5 to 47 fermions held together by a power-law potential

N identical fermions move in the three-dimensional continuum at zero total momentum, with H = Σpᵢ²/2m + Σv(rᵢⱼ) over all pairs and v(r) = r⁴. Units are ħ = m = 1. They have three spin states. Bound the bottom E of the spectrum when these hold 3 + 1 + 1, 4 + 3 + 1, 9 + 8 + 6 or 35 + 6 + 6 particles.

Bounds are rounded outwards (lower ones down, upper ones up), with each boson energy in the summary rounded up. Gaps come from the printed numbers.

Pairs. At zero total momentum H is the sum over pairs of ap² + v with a = 2/N (Hall–Post), so an even pair is above that operator's lowest even level, and an odd pair above its lowest odd one. Even pairs outnumber odd ones by at most Σ(column − row) over the Young diagram whose columns are the spin populations.
Stars. H is also half the sum, over each choice of a central particle, of the others moving independently around it in ap² + v with a = 1/(N − 1) (Lévy-Leblond). They must fill its levels by Pauli's rule. Let Fₙ be the sum of the lowest n states; labels such as 1p count the levels within a partial wave. A spin state with n particles then contributes [(N − n)Fₙ + nFₙ₋₁]/2.
Upper bounds come from determinants of oscillator orbitals, the lowest being exp(−r²/2s), filled in the order x, y, z, xx, xy, xz, yy, …. With Q quanta, their internal kinetic energy is (Q + (3/2)(N − 1))/2s, and their potential energy is a sum of Talmi integrals Iₖ, the means of v in the densities r²ᵏ exp(−r²/2s). As v is convex in r², any tangent α + λr² lies below it, and that solvable problem bounds E from the same side (envelope theory).

N = 3 + 1 + 1. At a = 2/5 the even and odd levels are at least 2.062 and 3.859. The diagram gives 0, so at least 5 of the 10 pairs are odd, and E ≥ 5 × 2.062 + 5 × 3.859 ≥ 29.60. At a = 1/4 the lowest states are at or above 1.507 (1s) and 2.820 (1p ×3), so E ≥ F₃ + 1.5 F₂ + 4 F₁ = 1 × 7.147 + 1.5 × 4.327 + 4 × 1.507 ≥ 19.66. The determinant has Q = 2 and ⟨H⟩ = 4/s + 5I₀ + 5I₁. At s = 0.2, I₀, I₁, … ≈ 0.6000, 1.400, so ⟨H⟩ ≈ 20.00 + 10.00 and E ≤ 30.00. The tangent at r = 0.963 has α ≈ −0.8600 and λ ≈ 1.855, so E ≥ 10α + 8√(10λ) ≥ 25.85.

N = 4 + 3 + 1. At a = 1/4 the even and odd levels are at least 1.507 and 2.820. The diagram gives −4, so at least 16 of the 28 pairs are odd, and E ≥ 12 × 1.507 + 16 × 2.820 ≥ 63.20. At a = 1/7 the lowest states are at or above 1.038 (1s) and 1.942 (1p ×3), so E ≥ 2 F₄ + 4.5 F₃ + 1.5 F₂ + 3.5 F₁ = 2 × 6.864 + 4.5 × 4.922 + 1.5 × 2.980 + 3.5 × 1.038 ≥ 43.98. The determinant has Q = 5 and ⟨H⟩ = 7.75/s + (21/2)I₀ + 15I₁ + (5/2)I₂. At s = 0.166, I₀, I₁, … ≈ 0.4133, 0.9645, 1.736, so ⟨H⟩ ≈ 46.69 + 23.15 and E ≤ 69.84. The tangent at r = 0.921 has α ≈ −0.71951 and λ ≈ 1.6965, so E ≥ 28α + 15.5√(16λ) ≥ 60.60.

N = 9 + 8 + 6. At a = 2/23 the even and odd levels are at least 0.745 and 1.395. The diagram gives −59, so at least 156 of the 253 pairs are odd, and E ≥ 97 × 0.745 + 156 × 1.395 ≥ 289.8. At a = 1/22 the lowest states are at or above 0.483 (1s), 0.905 (1p ×3) and 1.380 (1d ×5), so E ≥ 7 F₉ + 12 F₈ + 4 F₇ + 8.5 F₆ + 3 F₅ = 7 × 10.098 + 12 × 8.718 + 4 × 7.338 + 8.5 × 5.958 + 3 × 4.578 ≥ 269.0. The determinant has Q = 31 and ⟨H⟩ = 32/s + (1887/32)I₀ + (957/8)I₁ + (71/16)I₂ + (415/8)I₃ + (579/32)I₄. At s = 0.107, I₀, I₁, … ≈ 0.1717, 0.4007, 0.7213, 1.133, 1.637, so ⟨H⟩ ≈ 299.1 + 149.7 and E ≤ 448.8. The tangent at r = 0.846 has α ≈ −0.51225 and λ ≈ 1.4314, so E ≥ 253α + 64√(46λ) ≥ 389.7.

N = 35 + 6 + 6. At a = 2/47 the even and odd levels are at least 0.4631 and 0.8664. The diagram gives −607, so at least 844 of the 1081 pairs are odd, and E ≥ 237 × 0.4631 + 844 × 0.8664 ≥ 840.9. At a = 1/46 the lowest states are at or above 0.2959 (1s), 0.5536 (1p ×3), 0.8445 (1d ×5), 0.9070 (2s), 1.1624 (1f ×7), 1.2488 (2p ×3), 1.5034 (1g ×9), 1.6079 (2d ×5) and 1.6543 (3s), so E ≥ 6 F₃₅ + 17.5 F₃₄ + 41 F₆ + 6 F₅ = 6 × 42.1938 + 17.5 × 40.5395 + 41 × 3.6457 + 6 × 2.8012 ≥ 1128.8. The determinant has Q = 119 and ⟨H⟩ ≈ 94/s + (1.10476×10⁵) s². At s = 0.0752, ⟨H⟩ ≈ 1250.00 + 624.75 and E ≤ 1874.8. The tangent at r = 0.842 has α ≈ −0.5026 and λ ≈ 1.418, so E ≥ 1081α + 188√(94λ) ≥ 1627.1.

Summary. The first bound puts every pair in the even level. The gap is between the best lower bound and the upper one, relative to the trial state's kinetic energy.
N | no Pauli rule | parity | stars | envelope | upper bound | gap
3 + 1 + 1 | 20.62 | 29.60 | 19.66 | 25.85 | 30.00 | 2.0% (parity)
4 + 3 + 1 | 42.19 | 63.20 | 43.98 | 60.60 | 69.84 | 14% (parity)
9 + 8 + 6 | 188.4 | 289.8 | 269.0 | 389.7 | 448.8 | 20% (envelope)
35 + 6 + 6 | 500.6 | 840.9 | 1128.8 | 1627.1 | 1874.8 | 20% (envelope)
Subtracting the energy of a Gaussian state of as many bosons proves that antisymmetry costs at least 29.60 − 20.89 = 8.71 for N = 5, 63.20 − 42.76 = 20.44 for N = 8, 389.7 − 191.1 = 198.6 for N = 23 and 1627.1 − 507.0 = 1120.1 for N = 47.